First hole band in a continuum model of twisted bilayer MoTe₂ at 3°

Take a moiré period of 6.7 nm and a mass of 0.6 mₑ, rounded so that a wave p = (h, j), in reciprocal vectors 60° apart, costs 74|p|² = 74(h² + hj + j²) meV. Summing over g = (1, 0), (−1, 1), (0, −1), and with illustrative couplings, one valley's holes see −10 Σ cos(g·r + 145°) in layer 1 and −10 Σ cos(g·r − 145°) in layer 2. Tunnelling out of layer 2 multiplies by −6 Σ exp(iq·r), over q = (−1/3, −1/3), (2/3, −1/3), (−1/3, 2/3). Bloch vector k has p = k + G + K in layer 1 and k + G − K in layer 2, with K = (1/3, 1/3). G is any reciprocal vector. With bands E₁(k) ≤ E₂(k) ≤ …, bound the first one's width W and the gap Δ = min E₂ − max E₁, and test whether the band is topological.

Bounds not marked as approximate are rounded outwards (lower ones down, upper ones up), scaled squared distances up and margins down. Percentages and bounds on W and Δ come from the printed numbers.

The potential is at least −27.2 and the tunnelling at most 18 in norm, so H ≥ 74|p|² − 45.2. Using that on the waves beyond a cutoff, in the Schur complement, gives a lower matrix to set against Ritz's. At Γ and ±K, combine each wave with its turns by 120°, which takes (1, 0) to (−1, 1), and by 240°, weighted by 1, ωᵐ and ω²ᵐ, with ω = exp(2πi/3). H conserves this rotation index m, and the waves with |p|² ≤ 1/3 give these small matrices:

k | m | layer: diagonal entry | size of coupling | lowest level ≤ | with more waves
Γ | 0 | 1: 74/3 − 10 cos 145° ≈ 32.86; 2: 74/3 − 10 cos 145° ≈ 32.86 | 12 | 20.9 | [20.4, 20.5]
Γ | 1 | 1: 74/3 − 10 cos 265° ≈ 25.54; 2: 74/3 − 10 cos 265° ≈ 25.54 | 6 | 19.6 | [18.6, 18.7]
Γ | 2 | 1: 74/3 − 10 cos 25° ≈ 15.604; 2: 74/3 − 10 cos 25° ≈ 15.604 | 6 | 9.7 | [9.1, 9.2]
K | 0 | 1: 74/3 − 10 cos 145° ≈ 32.86; 2: 0 | 6√3 | −3.0 | [−4.6, −4.5]
K | 1 | 1: 74/3 − 10 cos 25° ≈ 15.604 | – | 15.7 | [13.3, 13.4]
K | 2 | 1: 74/3 − 10 cos 265° ≈ 25.54 | – | 25.6 | [23.7, 23.8]

Inversion with the layers swapped gives −K the levels of K, with the same m. In the whole zone |k| ≤ 1/√3, and one lower matrix serves for all levels below 20 if the omitted waves lie higher:

waves | omitted waves at least | upper − lower for E₁ and E₂ at the corners
24 | 74(√(13/3) − 1/√3)² − 45.2 ≈ 122 | up to about 0.16
42 | 74(√(19/3) − 1/√3)² − 45.2 ≈ 233 | up to about 0.0023

The symmetry k → −k, the rotations and a mirror with complex conjugation leave 1/12 of the zone, a triangle with corners Γ = (0, 0), M = (1/2, 0) and K = (1/3, 1/3). Cut it into cells, and let μ ≤ E₁ be the lower matrix's least eigenvalue. For any point c, μ − 74|k − c|² is concave in k, so its least value at the corners bounds the whole cell. With rounded entries, four triangles give E₁ ≥ −4.7:

corners | μ there | c | 74 × squared distance to c | least difference
Γ, M, (1/6, 1/6) | 9.1, −1.6, 0.5 | (0.39, 0.01) | 11.6, 0.9, 3.0 | −2.5
(1/6, 1/6), (1/3, 1/12), K | 0.5, −1.2, −4.6 | (0.33, 0.3) | 5.0, 3.5, 0.1 | −4.7
(1/3, 1/12), (5/12, 1/6), K | −1.2, −3.4, −4.6 | (0.33, 0.3) | 3.5, 1.1, 0.1 | −4.7
(1/3, 1/12), M, (5/12, 1/6) | −1.2, −1.6, −3.4 | (5/12, 1/6) | 1.6, 1.6, 0 | −3.4

From above, freeze each cell's lowest state at its centre. Its energy is convex in k, so the corners prove E₁ ≤ 12.2:

corners | frozen state's energy there
Γ, (1/4, 0), (1/12, 1/12) | 12.2, 4.1, 6.6
(1/12, 1/12), (1/4, 0), (1/6, 1/6) | 6.6, 3.6, 1.1
(1/6, 1/6), M, K | 1.0, 0.5, −3.9
(1/4, 0), M, (1/6, 1/6) | 3.2, −0.7, 1.8

E₂ is bounded from below like E₁, after adding to the lower matrix a large multiple of the projector on the centre's lowest state, which has rank one. Conversely, E₁ ≤ −4.5151 at K, E₁ ≥ 9.1589 at Γ and E₂ ≤ 5.5828 at M, so Δ ≤ −3.5761 and W ≥ 13.6740. The slack is the distance to that, as a share of it. Now bisect the worst cell repeatedly, each half keeping its parent's bound if that is better. Here the corner values and distances aren't rounded.

triangles, at most | min E₁ ≥ | max E₁ ≤ | min E₂ ≥ | W ≤ | slack | time
4 | −4.6 | 12.2 | 4.1 | 16.8 | 23% | 95 ms
16 | −4.5162 | 9.1601 | 5.5639 | 13.6763 | 0.017% | 0.4 s

So 13.6740 ≤ W ≤ 13.6763 and −3.5962 ≤ Δ ≤ −3.5761 meV. The bands overlap in energy, so these bounds don't show that band 1 is separate, or decide its Chern number.

As the bias (half of which is added to layer 1, and half taken from the last layer) varies from its 0 meV, these are the lowest state's m and the least margin by which it lies below the next:

bias | Γ | K | −K
0 | 2, by 9.2 | 0, by 17 | 0, by 17
5 | 2, by 9.5 | 0, by 22 | 0, by 13
15 | 2, by 10 | 0, by 31 | 0, by 4.5
40 | 2, by 10 | 0, by 55 | 1, by 10
80 | 2, by 10 | 0, by 67 | 1, by 10

So bands 1 and 2 touch at −K between 15 and 40.